Barta's rule for the spin-1/2 XXZ model on a graph of six sites and eight bonds

The bonds ⟨ij⟩ are 1–2, 1–3, 2–4, 3–5, 3–6, 4–5, 4–6, 5–6. H = Σ J [SᵢˣSⱼˣ + SᵢʸSⱼʸ + Δ SᵢᶻSⱼᶻ], in the sector whose total Sᶻ is N below its maximum. Does Barta's rule, that E₀ ≥ min Hψ/ψ for positive ψ, apply to the lowest level E₀ of the sector named? Enclose that level.
  N = 3; J = 4; Δ = −2; even under the site swap (1 2)(3 4)(5 6), even under the site swap (1 2)(3 4) and even under ↑ ↔ ↓

Bounds are rounded outwards (lower ones down, upper ones up). Percentages come from the rounded numbers as printed.

The amplitudes (with their weights) are ψ₁ on ↓↓↓↑↑↑ (4), ψ₂ on ↓↓↑↑↓↑ (4), ψ₃ on ↓↑↓↓↑↑ (4), ψ₄ on ↓↑↓↑↓↑ (4), ψ₅ on ↓↑↑↓↓↑ (4). The weight w counts the configurations that share an amplitude, up to a sign. H is symmetric for the squared norm Σ wψ², and ⟨H⟩ = Σ wψ(Hψ)/Σ wψ². Now
  (Hψ)₁ = −4ψ₁ + 4ψ₂ + 2ψ₃
  (Hψ)₂ = 4ψ₁ + 6ψ₂ + 4ψ₅
  (Hψ)₃ = 2ψ₁ + 10ψ₃ + 4ψ₄ + 4ψ₅
  (Hψ)₄ = 4ψ₃ + 2ψ₄ + 2ψ₅
  (Hψ)₅ = 4ψ₂ + 4ψ₃ + 2ψ₄ + 10ψ₅
The rule needs every off-diagonal element of H to be negative or zero. Around ψ₄ → ψ₃ → ψ₅ → ψ₄ the elements are 4, 4, 2. An odd number are positive, and changing the signs of amplitudes keeps the elements' product. So they cannot all be made negative, and the rule does not apply.

For an upper bound, ψ = (11, −4, −2, 1, 1) has Hψ = (−64, 24, 10, −4, −12) and ⟨H⟩ = (−2816 − 384 − 80 − 16 − 48)/(484 + 64 + 16 + 4 + 4) = −76/13 ≤ −5.8461. Yet (1, 3, 2, 1, 3) goes to (12, 34, 38, 16, 52), from which the rule would give the false E₀ ≥ 34/3.

Making every off-diagonal element negative can only lower E₀, as replacing ψ by |ψ| shows, and then the rule holds. That matrix maps (12, 5, 3, 3, 3) to (−74, −30, −18, −12, −8), so E₀ ≥ −37/6 ≥ −6.1667. Completing squares keeps the signs:
  ⟨ψ|H + 6|ψ⟩ = 8(ψ₁ + 2ψ₂ + ψ₃)² + 16(ψ₂ − ψ₃ + ψ₅)² + 2(2ψ₃ + 4ψ₄ + ψ₅)² + (1/2)(8ψ₃ + 7ψ₅)² + (43/2)ψ₅² ≥ 0,
so E₀ ≥ −6.

Hence −6 ≤ E₀ ≤ −5.8461, a gap of 8.3% of the trial energy's depth below the best unsymmetrized configuration (at −4). Numerically (uncertified) E₀ ≈ −5.8731, so the lower bound has 82% of the slack.